Second-order bounds on the occupation of π₆ in benzothiazole

Benzothiazole, C₇H₅NS, has the SMILES c1ccc2scnc2c1, whose order numbers its heavy atoms. It is held planar, with these (y, z) in Å: C1 (−0.69, −1.81), C2 (0.72, −1.85), C3 (1.47, −0.67), C4 (0.79, 0.55), S5 (1.40, 2.15), C6 (−0.22, 2.75), N7 (−1.17, 1.87), C8 (−0.62, 0.59), C9 (−1.37, −0.60). Hydrogens lie on the outer bisectors, with C–H = 1.09 Å. Ĥ is the Coulomb Hamiltonian of 8 of its 10 valence π electrons (62 electrons in all are frozen) in 8 orbitals: π₂² π₃² π₄² π₅² of Hartree–Fock (RHF) in 6-31G, and the 4 virtual π combinations closest to the STO-3G space. Its rounded integrals define a finite-basis problem, not the continuum one. Energies are in Eh, with totals counted from E(RHF) = −719.768 Eh. The Fock levels are π₂ −0.479 (20% on C2), π₃ −0.424 (41% on S5), π₄ −0.332, π₅ −0.322, π₆ 0.165 (31% on C6), π₇ 0.217, π₈ 0.276 (28% on N7) and π₉ 0.445. Percentages are uncertified weights of orbitals on atoms and, below, of vectors in excitations i → a of the RHF determinant (only the largest are listed).

ψ is the lowest of 1764 ¹A′ states (in Cs), and A is the occupation of π₆, the number of electrons in that orbital. Operators are projected on these states. Enclose ⟨A⟩ in ψ with a width quadratic in the error of the trial states φ: the normalized Møller–Plesset wavefunctions through a given order. A sharp floor under the second level may be used. Bounds are rounded outwards. Widths are taken from the printed bounds; other table entries, intermediate steps and diagnostics use unrounded values.

As exceptions, shares of the width and ratios quoted in the text come from the printed numbers. The bound s on the sine of φ's angle to ψ is rounded up.

The one-electron matrix of A has the rounded eigenvalues 0 (×7), 1. Filling the unrounded ones from either end with 4 pairs gives A₋ = 0 ≤ A ≤ A₊ = 2. The second ¹A′ level (23% π₄ → π₆), rounded down, is β = 0.164. A verified Cholesky factorization of Ĥ − β plus a rank-one term proves that only ψ lies below it (this step needs the whole matrix, and is not timed below). Let E and a be the means in φ, r = (Ĥ − E)φ, σ = ‖r‖ and f = (A − a)φ. By Temple and Eckart, the sine of φ's angle to ψ is at most s = σ/√(σ² + (β − E)²).

For x ⊥ φ, subtracting [Ĥ, |x⟩⟨φ| − |φ⟩⟨x|] from A leaves ⟨A⟩ unchanged since ψ is an eigenstate (the hypervirial theorem). In φ, the mean becomes a′ = a − 2⟨r, x⟩ and the spread ρ = ‖f − Kx‖, where K is Ĥ − E projected off φ. Splitting ψ along and across φ then puts ⟨A⟩ between a′ ∓ 2sρ + s²(A∓ − a′ ∓ 2σ‖x‖), and solving Kx ≈ f removes the term linear in s.

Order 4 has E = −0.0731 and σ = 0.01539, so s = 0.01539/√(0.01539² + 0.2371²) ≈ 0.0648. It has a = 0.06042, ‖f‖ = 0.2902 and ⟨r, f⟩ = −0.00157. On f, K has mean 0.67526 and root mean square 0.71215, so the best multiple is x = (0.67526/0.71215²) f = 1.33 f, with ρ = 0.2902×√(1 − (0.67526/0.71215)²) ≈ 0.0922. With x minimizing ρ among m vectors f, Kf, …:
m | ms | ρ | ‖x‖ | a′ | 2sρ | lower | upper
0 | – | 0.290 | 0 | 0.06042 | 0.0376 | 0.022 | 0.107
1 | 9 | 0.0922 | 0.386 | 0.06460 | 0.0119 | 0.052 | 0.085
2 | 20 | 0.0407 | 0.463 | 0.06637 | 0.00527 | 0.060 | 0.080
4 | 34 | 0.0114 | 0.496 | 0.06695 | 0.00148 | 0.065 | 0.077
8 | 49 | 0.00124 | 0.503 | 0.06699 | 0.000161 | 0.0664 | 0.0754
16 | 70 | 1.56×10⁻⁵ | 0.503 | 0.06697 | 2.02×10⁻⁶ | 0.0666 | 0.0752

At m = 8 the bounds are 0.06699 − 0.000161 − 0.00420×(0.067 + 0.015) and 0.06699 + 0.000161 + 0.00420×(1.933 + 0.015). The two terms in ρ are then 3.6% of the width, against 88% at m = 0. The last x is 21% π₅² → π₆², 15% π₄ π₅ → π₆² and 14% π₄² → π₆², and its largest contributions to a′ − a are 0.00084 (π₄ π₅ → π₆²), 0.00044 (π₅² → π₆ π₇) and 0.00041 (π₄² → π₆ π₇).

Diagonalization gives 0.067366, from which these errors are counted. Each row uses the first m within 15% of its best width, and the last column divides its width by 0.0674, the distance from RHF's 0 to the uncertified true 0.0674 (A₋ or A₊ marks a bound no better than that):
φ | dimension | σ | s | error of a | of the last a′ | width at m = 0 | m used | lower | upper | relative width
RHF | 1 | 0.241 | 0.828 | −0.067 | −0.067 | 1.4 | 0 | A₋ | 1.4 | 21
order 1 | 153 | 0.0991 | 0.406 | −0.043 | −0.015 | 0.51 | 4 | 0.02 | 0.40 | 5.6
order 2 | 1195 | 0.0516 | 0.216 | −0.024 | −0.0044 | 0.25 | 4 | 0.05 | 0.17 | 1.8
order 3 | 1747 | 0.0283 | 0.119 | −0.013 | −0.0014 | 0.15 | 8 | 0.064 | 0.094 | 0.45
order 4 | 1764 | 0.0154 | 0.0648 | −0.0069 | −0.00040 | 0.085 | 8 | 0.0664 | 0.0754 | 0.13
order 6 | 1764 | 0.00432 | 0.0182 | −0.0017 | −2.9×10⁻⁵ | 0.024 | 8 | 0.06727 | 0.06802 | 0.011
order 8 | 1764 | 0.00111 | 0.00468 | −0.00033 | −1.8×10⁻⁶ | 0.0059 | 16 | 0.067362 | 0.067407 | 0.00067

For RHF the commutator gains less than 15%. From order 1 to order 8, s falls 87-fold, the plain width 86-fold and the corrected one 8400-fold. The largest changes of occupation from RHF are π₄ −0.063, π₅ −0.072, π₆ +0.067, π₇ +0.068 and π₈ +0.043 (uncertified).